Slowest relaxation of a stirred mixture of 4 species

N particles react by
A + B ⇌ 2B, k = 4 forward, 6 back
A + C ⇌ B + C, k = 4 forward, 6 back
A + D ⇌ B + D, k = 6 forward, 9 back
B + C ⇌ B + D, k = 2 forward, 2 back
2C ⇌ C + D, k = 2 forward, 2 back
at rates k·nn′/N, or k·n(n − 1)/N for like reactants. Bound the master equation's least nonzero decay rate Δ, over all compositions, as N → ∞.

All bounds are rounded outwards (lower ones down, upper ones up). The percentage width comes from the printed bounds.

Write dp/dt = −Hp/N. Detailed balance holds at A:B:C:D = 3:2:1:1, so H is similar to a sum of positive terms hᵢⱼ, one for each pair of particles. It conserves n(C) + n(D). Two particles: H = [[4,−12], [−4,12]] on AB,BB; H = [[4,0,−6,0], [0,6,0,−9], [−4,0,8,−2], [0,−6,−2,11]] on AC,AD,BC,BD; H = [[4,−2], [−4,2]] on CC,CD; and H = 0 on any other pair. So a pair term has norm at most 16.659.

Upper bounds. The fractions obey a′ = −4ab − 4ac − 6ad + 6b² + 6bc + 9bd, b′ = 4ab + 4ac + 6ad − 6b² − 6bc − 9bd, c′ = −2bc + 2bd − 2c² + 2cd, d′ = 2bc − 2bd + 2c² − 2cd. Near an equilibrium, linear observables are eigenfunctions up to an error of order 1/√N, so each nonzero eigenvalue x of the linearized dynamics is at least Δ. Among the species present, its matrix is minus the Jacobian. For absent species it is instead minus the rate matrix of one such particle in that background, which counts as lost when a reaction leaves two of them. A search for equilibria with low x gave these examples. By composition A:B:C:D,
0:0:0:1 has [[6,−9,0,0], [−6,11,0,0], [0,0,2,0], [0,0,0,0]], x(x − 2)(x² − 17x + 12) = 0, so Δ ≤ (17 − √241)/2 ≤ 0.7380.
3:2:0:0 has [[8,−12,0,0], [−8,12,0,0], [0,0,4,−4], [0,0,−4,4]]/5, x²(5x − 8)(x − 4) = 0, so Δ ≤ 8/5.
0:0:1:1 has [[10,−15,0,0], [−10,15,0,0], [0,0,2,−2], [0,0,−2,2]]/2, x²(x − 2)(2x − 25) = 0, so Δ ≤ 2.
18:12:1:1 has [[58,−87,0,0], [−58,87,0,0], [0,0,26,−26], [0,0,−26,26]]/32, x²(8x − 13)(32x − 145) = 0, so Δ ≤ 13/8.
3:2:1:1 has [[18,−27,0,0], [−18,27,0,0], [0,0,6,−6], [0,0,−6,6]]/7, x²(7x − 12)(7x − 45) = 0, so Δ ≤ 12/7.
3:2:2:2 has [[28,−42,0,0], [−28,42,0,0], [0,0,8,−8], [0,0,−8,8]]/9, x²(9x − 16)(9x − 70) = 0, so Δ ≤ 16/9.

Lower bounds. H² sums products of pair terms that coincide (≥ 0), share one particle (T) or are disjoint (R ≥ 0). If T + tR ≥ κH for n particles and some fixed t, averaging over the n-subsets of N particles gives T + tR(n − 3)/(N − 3) ≥ κH(N − 2)/(n − 2). For large N the left side is at most H², so Δ ≥ κ/(n − 2). For n = 3, κ is the least generalized eigenvalue away from the zero mode. On the classes of connected states on which H acts:
AAB,ABB,BBB: H = [[8,−12,0], [−8,20,−36], [0,−8,36]], T = [[32,−144,432], [−96,464,−1440], [64,−320,1008]], κ² − 32κ + 16 = 0, κ = 16 − 4√15
AAC,AAD,ABC,ABD,BBC,BBD: H = [[8,0,−6,0,0,0], [0,12,0,−9,0,0], [−8,0,16,−2,−24,0], [0,−12,−2,21,0,−30], [0,0,−8,0,28,−4], [0,0,0,−10,−4,34]], T = [[32,0,−72,0,144,0], [0,72,0,−144,0,270], [−96,0,304,−36,−720,132], [0,−192,−36,520,132,−1152], [64,0,−240,44,616,−172], [0,120,44,−384,−172,922]], 59κ⁵ − 3593κ⁴ + 63080κ³ − 281580κ² + 436816κ − 212352 = 0, κ = 0.9550
ACC,ACD,ADD,BCC,BCD,BDD: H = [[12,−2,0,−12,0,0], [−4,12,0,0,−15,0], [0,0,12,0,0,−18], [−8,0,0,20,−4,0], [0,−10,0,−8,21,−4], [0,0,−12,0,−2,22]], T = [[144,−36,0,−240,66,0], [−72,160,0,132,−270,36], [0,0,180,0,18,−306], [−160,44,0,320,−114,16], [88,−180,24,−228,348,−96], [0,12,−204,16,−48,350]], 49κ⁵ − 2505κ⁴ + 43728κ³ − 288744κ² + 444072κ + 518112 = 0, κ = −0.7535
CCC,CCD,CDD: H = [[12,−4,0], [−12,8,−4], [0,−4,4]], T = [[120,−56,16], [−168,80,−24], [48,−24,8]], κ² − 12κ + 4 = 0, κ = 6 − 4√2
That proves nothing.
For n = 4, t = 1, κ is the least generalized eigenvalue away from the zero mode. On the classes of connected states on which H acts:
AAAB,AABB,ABBB,BBBB: H = [[12,−12,0,0], [−12,28,−36,0], [0,−16,48,−72], [0,0,−12,72]], T + R = [[96,−288,432,0], [−288,1056,−2160,2592], [192,−960,2976,−7488], [0,192,−1248,4896]], (κ − 32)(κ² − 80κ + 96) = 0, κ = 40 − 4√94
the 8 states connected to AAAC: κ = 2.043
the 9 states connected to AACC: κ = 0.7528
the 8 states connected to ACCC: κ = −0.5440
CCCC,CCCD,CCDD,CDDD: H = [[24,−6,0,0], [−24,18,−8,0], [0,−12,12,−6], [0,0,−4,6]], T + R = [[576,−216,48,0], [−864,456,−192,48], [288,−288,192,−72], [0,48,−48,24]], (κ − 12)(κ² − 30κ + 24) = 0, κ = 15 − √201
That proves nothing.

Lower bounds on Δ as n grows. Knabe's version uses only the n-particle gap ε and the pair term's norm, and the other columns are κ/(n − 2):
n | largest matrix | gap ε of H ≥ | Knabe (ε − 16.659)/(n − 2) | t = 0 | t = 1 | t = 100 | seconds
3 | 6 | 1.829 | none | fails (≈ −0.75) | fails (≈ −0.75) | fails (≈ −0.75) | 0.02
4 | 9 | 2.34 | none | fails (≈ −0.32) | fails (≈ −0.27) | 0.00781 | 0.03
5 | 12 | 2.895 | none | fails (≈ −0.13) | fails (≈ −0.040) | 0.369 | 0.04
7 | 20 | 4.142 | none | 0.0588 | 0.213 | 0.643 | 0.07
10 | 36 | 6.252 | none | 0.185 | 0.411 | 0.718 | 0.1
15 | 72 | 9.969 | none | 0.271 | 0.555 | 0.7309 | 0.3
25 | 182 | 17.39 | 0.0317 | 0.326 | 0.641 | 0.7343 | 2

So 0.7343 ≤ Δ ≤ 0.7380, a width of 0.50% of the upper bound. A worst state (uncertified) at n = 25, t = 100 has mean composition 3:1:≈0:96%, against 0:0:0:100% for the best equilibrium above.